Weighted clusters for a compass-type model on a partly bond-decorated star lattice, K = (−1, −1)

Spins 1/2 with Pauli matrices σ = (X, Y, Z) sit on the infinite star lattice with an extra site on each bond of one kind. Its 2D cell has nine sites (A1 to A6, B1 to B3), and B3(0,−1) is B3 shifted by (0,−1) cells. Each cell's twelve bonds form two symmetry classes:
class 1, K₁ = −1: x-bonds A1–A2, A1–A3, A2–A3, A4–A5, A4–A6, A5–A6 (original bonds, making triangles)
class 2, K₂ = −1: y-bonds A1–B3(0,−1), A2–B1, A3–B2; z-bonds A4–B1, A5–B2(1,0), A6–B3 (making three-site paths)
H = Σ K σᵞᵢσᵞⱼ counts each bond once. Here γ is the bond's own axis. Bound the ground-state energy per site, e.

Bounds are rounded outwards (lower ones down, upper ones up). Gaps and percentages come from the printed numbers.

Let k₁, k₂ be the means of ⟨σᵞσᵞ⟩ over each class. Then e = −(2/3)k₁ − (2/3)k₂. A symmetry that permutes the bonds' axes permutes X, Y and Z with them, by a rotation that includes time reversal if the permutation is odd. A site's half of its bonds splits by axis into anticommuting sums, with norms (1, 0.5) at A1 and (0.5, 0.5) at B1. Their squares add, so e ≥ −(2/3)√(1² + 0.5²) − (1/3)√(0.5² + 0.5²) ≥ −0.9811.

Any state bounds e from above. These repeat a unit along the given cell vectors, perhaps with commuting or disjoint gates on top, so that interval arithmetic can evaluate them on the infinite lattice.
optimized unit | repeated by | e ≤
nine unentangled spins | (1,0) (0,1) | −0.75 + 10⁻⁶
nine spins with 12 commuting gates exp(−iθSᶻSᶻ), one a bond, in local axes | (1,0) (0,1) | −0.8230
one 9-site cluster | (1,0) (0,1) | −0.8429
one 14-site and one 13-site cluster joined by four 4-site and one 2-site gate | (1,0) (1,−3) | −0.8458

For Anderson's cluster bound, spread one cell's total couplings, −6 for k₁ and −6 for k₂, over the matching terms in a cluster, to make an operator W. Averaged over its symmetry copies, ⟨W⟩ = 9e in the ground state, so e ≥ λ/9 for its lowest eigenvalue λ. The weights can be tuned, and other terms added with weights that cancel over equivalent places, since neither changes that average. These are five of 26 clusters tried with tuned weights, each the best trade-off of bound and simplicity in its size range, except III, picked as a weaker contrast:
I, A1 with its three neighbours: A1, B3(0,−1), A2, A3
II, B1 with its two neighbours and four further sites: B1, A2, A4, A1, A3, A5, A6
III, a class-1 triangle with its three neighbours and three further sites: A1, A2, A3, B1, B2, B3(0,−1), A4, A5(−1,0), A6(0,−1)
IV, B1 with its two neighbours and eight further sites: B1, A2, A4, A1, A3, A5, A6, B2, B3, B2(1,0), B3(0,−1)
V, A1 with its three neighbours and nine further sites: A1, B3(0,−1), A6(0,−1), A2, A3, B1, B2, A4, A5(−1,0), A5, A4(−1,0), A6, A6(−1,0)

The table has certified lower bounds on e, with the number of free weights in brackets. The gap is from a row's best bound to the best trial state's energy, relative to that energy's magnitude, 0.8458.
cluster | sites | bonds by class | equal weights | tuned weights | added pair terms | added four-site terms | gap | seconds
I | 4 | 3+1 | −1.0235 | −0.8889 (1) | −0.8889 (3) | none free | 5.1% | 0.1
II | 7 | 6+2 | −0.9657 | −0.8642 (1) | −0.8642 (3) | none free | 2.2% | 0.3
III | 9 | 3+6 | −1.0335 | −0.8738 (1) | −0.8738 (4) | none free | 3.3% | 0.5
IV | 11 | 6+6 | −0.8652 | −0.8603 (2) | −0.8603 (15) | not run | 1.7% | 1
V | 13 | 9+6 | −0.9450 | −0.8600 (7) | not run | not run | 1.7% | 14
On V, tuned weights close 86% of the gap from −0.9450. The 7 sites of II beat the 9 of III by 0.0096.

Number the sites of IV from 1 to 11. Each row's terms share its weight evenly.
for | terms | equal weight | mean in a ground state of that W | tuned weight
k₁ | 2–4, 2–5, 3–6, 3–7 | −4 | 0.729 | −6.1
k₁ | 4–5, 6–7 | −2 | 0.710 | 0.1
k₂ | 1–2, 1–3 | −2 | 0.529 | −4.1
k₂ | 4–11, 5–8, 6–10, 7–9 | −4 | 0.598 | −1.9
Equal weights let k₂ be 0.529 on 1–2 but 0.598 on the equivalent 4–11. Tuning gives these two terms the weights −2.1 and −0.48, and both means become 0.539 in a mixture of the tuned W's lowest states. With these rounded weights, interval Cholesky factorization proves W ≥ −7.7424, so e ≥ −0.8603.

The best lower bound is the table's entry for V with tuned weights, whose certificate isn't printed. So −0.8600 ≤ e ≤ −0.8458, which is 0.0958 to 0.1100 below the unentangled state's −0.75. Diagonalizing 9 sites with periods (1,0) (0,1) gives an uncertified −0.8531.
uncertified mean | optimum of cluster V | best trial state | difference × coefficient in e
k₁ | 0.7664 | 0.7754 | −0.0060
k₂ | 0.5236 | 0.4934 | 0.0201
The last column adds up to 0.0141, which differs from cluster V's gap of 0.0142 owing to rounding.

Retuning cluster IV, without added terms, at other values of K₂ gives these bounds, beside its uncertified means:
K₂ | e ≥ | k₁ | k₂
−1.75 | −1.1639 | 0.61 | 0.65
−1.5 | −1.0574 | 0.64 | 0.63
−1.25 | −0.9552 | 0.69 | 0.59
−0.75 | −0.7777 | 0.83 | 0.44
−0.5 | −0.7149 | 0.92 | 0.30
0 | −0.6667 | 1.00 | 0.00
Used as a trial state at another K₂, the original ground state has energy e + ((2/3)k₂)(K₂ + 1), which can't be below that row's bound. Since e ≤ −0.8458, K₂ = −0.75 gives k₂ ≥ (−0.7777 + 0.8458)/(1/6) ≥ 0.408 and K₂ = −1.5 gives k₂ ≤ (−1.0574 + 0.8458)/(−1/3) ≤ 0.635.